The low levels of Be₂He₂H₂¹³⁺ as a piece of the body-centred cubic lattice

Nuclei 1–6, of charges 1, 4, 2, 4, 2, 1, are fixed at (0,0,0), (0,0,2), (1,1,1), (1,3,3), (2,2,2) and (3,3,3), in units of 0.5/√3. An electron in ℝ³, at distances r₁, …, r₆ from them, has H = −½Δ − 1/r₁ − 4/r₂ − 2/r₃ − 4/r₄ − 2/r₅ − 1/r₆ in atomic units. Which levels lie below −11.76125, and in what order?

Bounds are rounded outwards (lower ones down, upper ones up). Gaps come from the printed bounds.

The point group C₂ makes the sites within {1,6}, {2,4} and {3,5} equivalent. Its 2 symmetry sectors are named here by a function that belongs to each, about the centroid, (s) being the invariant one. The second level of (s) is called 2(s). One s orbital on each of the 6 sites spans 3×(s) and 3×(y), and the 18 p orbitals span 9×(s) and 9×(y).

The table gives the distances Rᵢⱼ and, from their unrounded values, the potential of the other charges Zⱼ and ⟨H⟩ (rounded up) in each nucleus's own 1s orbital.
site | to 1 | to 2 | to 3 | to 4 | to 5 | to 6 | Σ Zⱼ/Rᵢⱼ | 1s energy
1 | 0 | 0.577 | 0.5 | 1.26 | 1 | 1.5 | 16.8 | −10.4
2 | 0.577 | 0 | 0.5 | 0.957 | 0.816 | 1.26 | 13.2 | −20.8
3 | 0.5 | 0.5 | 0 | 0.816 | 0.5 | 1 | 19.9 | −17.5

By Birman–Schwinger, the levels below −(4.85)²/2 are as many as the eigenvalues above 4.85 of Σ ZᵢPᵢₙ/n, where Zᵢ is site i's charge and Pᵢₙ projects on its shell n of Sturmians (hydrogen orbitals with exponent 4.85) in the inner product of −½Δ + 11.76125. Past shell N, replacing 1/n by 0 can only lower that count, and by 1/(N+1) only raise it. The larger count is finite once 14/(N+1) < 4.85, from N = 2 on. Interval arithmetic gives these numbers of levels in each sector, and of states in all:
N | (s) | (y) | states | time
2 | 1–10 | 0–9 | 1–19 | 8 ms
3 | 2–4 | 1–3 | 3–7 | 10 ms
4 | 2–3 | 2–3 | 4–6 | 20 ms
6 | 3 | 2 | 5 | 70 ms
So exactly 5 states, not counting spin, lie below −11.76125.

Moving the exponent from 4.85 until a count changes encloses each level E.
level | N=4 (0.1 s) | N=6 (0.2 s) | N=9 (1.8 s) | functions | last gap/(−E)
1(s) | [−23.9, −22.1] | [−23.43, −22.97] | [−23.32, −23.17] | 855 | 0.6%
2(s) | [−16.6, −14.1] | [−15.90, −15.25] | [−15.74, −15.54] | 855 | 1%
3(s) | [−12.8, −10.2] | [−12.35, −11.94] | [−12.270, −12.191] | 855 | 0.6%
1(y) | [−21.5, −18.0] | [−20.7, −19.8] | [−20.48, −20.19] | 855 | 1%
2(y) | [−14.1, −12.8] | [−13.77, −13.51] | [−13.707, −13.650] | 855 | 0.4%
Of 6 pairs of levels in different sectors, these columns order 4, 6 and 6. N = 9 proves 1(s) < 1(y) < 2(s) < 2(y) < 3(s).

The first excitation, to 1(y), costs between 2.69 and 3.13.

With all lengths times 2, N = 9 gives 1(s) in [−15.21, −14.36], 1(y) in [−15.08, −14.09], 2(s) in [−11.87, −11.50], 2(y) in [−10.20, −9.89] and 3(s) in [−9.04, −8.93]. These enclosures don't show that any pair changes order.